Two equal rooms joined by one door

The hard box 0 < x < 14, 0 < y < 7 has a thin hard wall at x = 7, open for 0 < y < 2. Bound the lowest levels of the continuum −∇².

Bounds, including those on the lowest level's shift, are rounded outwards (lower ones down, upper ones up). Gaps and the shift come from the printed numbers.

Without the wall, the first levels are 5π²/196 = 0.2518 and 2π²/49 = 0.402840996. With the door shut, the first is 2π²/49 = 0.402840996. At energy E, the mode sin qy with q = mπ/7 has κ = √(q² − E), and with unit value at the wall and zero at both ends, its slope drops there by D = 2κ coth 7κ.

Weinstein's method lowers the levels by relaxing ψ = 0 on the wall to the single condition ∫gψ dy = 0. Take g = 3 on (2, 2.25) and 1 on (2.25, 7), so that G = ∫g sin qy dy = [3 cos(2q) − 2 cos(9q/4) − cos(7q)]/q. At E = 0.391:

m | κ | D | G | G²/D ≤
1 | 0.435407i | −9.262 | 4.025 | −1.749
2 | 0.6440 | 1.288 | −0.891 | 0.617
3 | 1.1924 | 2.385 | 0.211 | 0.019
4 | 1.683 | 3.366 | −1.3681 | 0.557
5 | 2.155 | 4.310 | −0.146 | 0.005
6 | 2.619 | 5.238 | −0.401 | 0.031
7 | 3.0787 | 6.157 | 0.823 | 0.111
8 | 3.5355 | 7.071 | 0.366 | 0.019
9 | 3.9905 | 7.981 | 0.550 | 0.038
10 | 4.444 | 8.888 | −0.477 | 0.026

The later terms add at most 0.209, for a total of at most −0.117. A negative total means that the constraint removes the one level below E, so λ₁ ≥ 0.391. From above, let ψ solve −∇²ψ = Eψ in each room. Across the door it is piecewise linear, with 0 at the ends and 5 at 1 and 6 at 1.5. Its transform is F = [3 sin(q) + 14 sin(3q/2) − 12 sin(2q)]/q². At E = 0.399:

m | κ | D | F | F²D ≤
1 | 0.4445i | −29.53 | 3.220 | −306.1
2 | 0.6377 | 1.276 | 5.331 | 36.3
3 | 1.189 | 2.378 | 5.699 | 77.3
4 | 1.6804 | 3.361 | 4.408 | 65.4
5 | 2.1533 | 4.307 | 2.170 | 20.3
6 | 2.6177 | 5.235 | −0.036 | 0.1
7 | 3.0774 | 6.155 | −1.418 | 12.4
8 | 3.5344 | 7.069 | −1.678 | 20.0
9 | 3.9895 | 7.979 | −1.052 | 8.9
10 | 4.4433 | 8.887 | −0.102 | 0.1

The later terms add at most 24.6, for a total of at most −40.7. This has the sign of ∫|∇ψ|² − Eψ², so λ₁ ≤ 0.399. With several functions of each kind the sums become matrices, whose negative eigenvalues count the levels. The first row below starts afresh, with a constant g on each piece of wall and a single hat function in each door, and later rows subdivide these, most finely near the wall's tips. Levels that the first row already fixes to within 0.05% are left out.

functions g, ψ | λ₁ | λ₃ | λ₄ | λ₁'s gap/shift | time
1, 1 | 0.387 to 0.400 | 0.816 to 0.979 | 0.995 to 1.008 | 251% | 0.1 s
4, 3 | 0.3963 to 0.3981 | 0.9594 to 0.9676 | 0.999 to 1.008 | 35% | 0.1 s
8, 6 | 0.39746 to 0.39775 | 0.9636 to 0.9654 | 1.006 to 1.008 | 5.6% | 0.2 s
16, 13 | 0.397633 to 0.397663 | 0.9645 to 0.9647 | 1.006 to 1.008 | 0.58% | 0.3 s

The shift of λ₁ from the shut room is 0.005177 to 0.005208, and the table divides by the first. This shift is also the splitting from the lowest odd state, since that ignores the door.